How low can the energy of SrTiO₃ go?

84 nonrelativistic electrons move in the continuum among 5 fixed point nuclei: one of charge 38, one of charge 22 and three of charge 8. All Coulomb terms are included. E is the infimum of the ground-state energy, in hartrees, over all positions of the nuclei at which balls around them don't overlap, of radius 1.4 bohr for Sr, 1.4 bohr for Ti and 1 bohr for O. Bound it by hand.

Final and intermediate bounds are rounded outwards (lower ones down, upper ones up) unless marked ≈, with the constant K rounded down. Gaps come from the printed bounds.

1. The united atom. Drop every repulsion, and give a nucleus of charge Z the share Z/84 of the kinetic energy. The Hamiltonian becomes an average of bare atoms of charge 84, whose shells fill as 2, 8, 18, 32, 24:
E ≥ −3528·(2 + 8/4 + 18/9 + 32/16 + 24/25) ≥ −31620.

2. The nearest nucleus. The potential is linear in each nuclear charge, so at worst each is 0 or 38. By Baxter's inequality the whole potential energy is at least −Σ 77/dᵢ, where dᵢ is electron i's distance from the nearest nucleus. The kinetic energy at density ρ is at least K∫ρ^(5/3) (Lieb–Thirring), with K = 2.23 (Frank, Hundertmark, Jex and Nam), and Kρ^(5/3) − Wρ ≥ −cW₊^(5/2) with c = 0.4(0.6/K)^(3/2). Here c ≤ 0.0559. For W = 77/d − 77/0.17, ∫W₊^(5/2) ≤ 5·(5π²/4)·77^(5/2)·√0.17 ≤ 1324000, so
E ≥ −0.0559·1324000 − 84·77/0.17 ≥ −112060.

3. Neutral balls. By Lieb and Oxford, Σ 1/rᵢⱼ averages at least the Hartree energy D less 1.68∫ρ^(4/3). Since 1.68ρ^(4/3) ≤ 0.13ρ^(5/3) + 0.84²ρ/0.13, that costs 0.84²·84/0.13 ≤ 456.0 and leaves K = 2.1, with c ≤ 0.0611. Replace D by its tangent at a set of spherical clouds, each of which screens one nucleus to W = Z(1 − r/R)²/r within a radius R that fits in its ball. By Newton's theorem the clouds' mutual energy cancels the nuclear repulsion. Each cloud's own energy is 2Z²/(3R), and ∫W^(5/2) = (2048π/693)Z^(5/2)√R.
Sr, with R = 0.53: 2·38²/(3·0.53) + 0.0611·(2048π/693)·38^(5/2)·√0.53 ≤ 5493
Ti, with R = 0.63: 2·22²/(3·0.63) + 0.0611·(2048π/693)·22^(5/2)·√0.63 ≤ 1535
O, with R = 0.88: 2·8²/(3·0.88) + 0.0611·(2048π/693)·8^(5/2)·√0.88 ≤ 144.9
So E ≥ −5493 − 1535 − 3·144.9 − 456.0 ≥ −7920.

4. Separate atoms as the trial state. For this bound, take the fillings 1s² 2p⁶ 2s² 3d¹⁰ 3s² 3p⁶ 4f¹⁰, 1s² 2p⁶ 2s² 3d¹⁰ 3s² and 1s² 2p⁶, which needn't be the atom's own. Average over determinants and drop exchange. By Newton's theorem each pair repels by at most ⟨1/r⟩ of its later member, so each subshell sees a point charge Z* and can be hydrogenic. Within a nodeless one there is a further factor 1 − C(4n, 2n)/16ⁿ, at most 5/8 for 1s, 0.73 for 2p, 0.78 for 3d and 0.81 for 4f. Some combination of hydrogenic 2p and 3p is orthogonal to the 2p already chosen, and serves as 3p with energy at most −Z*²/18; likewise for 2s and 3s.
Sr 1s²: Z* = 38 − 5/16 = 37.6875, energy −2·37.6875²/2 ≤ −1420
Sr 2p⁶: Z* = 38 − 2 − 2.5·0.73 = 34.175, energy −6·34.175²/8 ≤ −875
Sr 2s²: Z* = 38 − 8 − 0.5 = 29.5, energy −2·29.5²/8 ≤ −217
Sr 3d¹⁰: Z* = 38 − 10 − 4.5·0.78 = 24.49, energy −10·24.49²/18 ≤ −333
Sr 3s²: Z* = 38 − 20 − 0.5 = 17.5, energy −2·17.5²/18 ≤ −34
Sr 3p⁶: Z* = 38 − 22 − 2.5 = 13.5, energy −6·13.5²/18 ≤ −60
Sr 4f¹⁰: Z* = 38 − 28 − 4.5·0.81 = 6.355, energy −10·6.355²/32 ≤ −12
Ti 1s²: Z* = 22 − 5/16 = 21.6875, energy −2·21.6875²/2 ≤ −470.3
Ti 2p⁶: Z* = 22 − 2 − 2.5·0.73 = 18.175, energy −6·18.175²/8 ≤ −247.7
Ti 2s²: Z* = 22 − 8 − 0.5 = 13.5, energy −2·13.5²/8 ≤ −45.5
Ti 3d¹⁰: Z* = 22 − 10 − 4.5·0.78 = 8.49, energy −10·8.49²/18 ≤ −40.0
Ti 3s²: Z* = 22 − 20 − 0.5 = 1.5, energy −2·1.5²/18 = −0.25
O 1s²: Z* = 8 − 5/16 = 7.6875, energy −2·7.6875²/2 ≤ −59.09
O 2p⁶: Z* = 8 − 2 − 2.5·0.73 = 4.175, energy −6·4.175²/8 ≤ −13.07
Adding the atoms, E ≤ −2951 − 803.75 − 3·72.16 ≤ −3970.

Result: −7920 ≤ E ≤ −3970. Relative to the trial state's total binding, 3970, the gaps are 696% (united atom), 2723% (Baxter and Lieb–Thirring) and 99.5% (neutral balls). Step 1 isn't extensive: for 3 copies of SrTiO₃ the united atom gives −31752·(2 + 8/4 + 18/9 + 32/16 + 50/25 + 72/36 + 70/49) ≈ −426400, below step 2's −336180.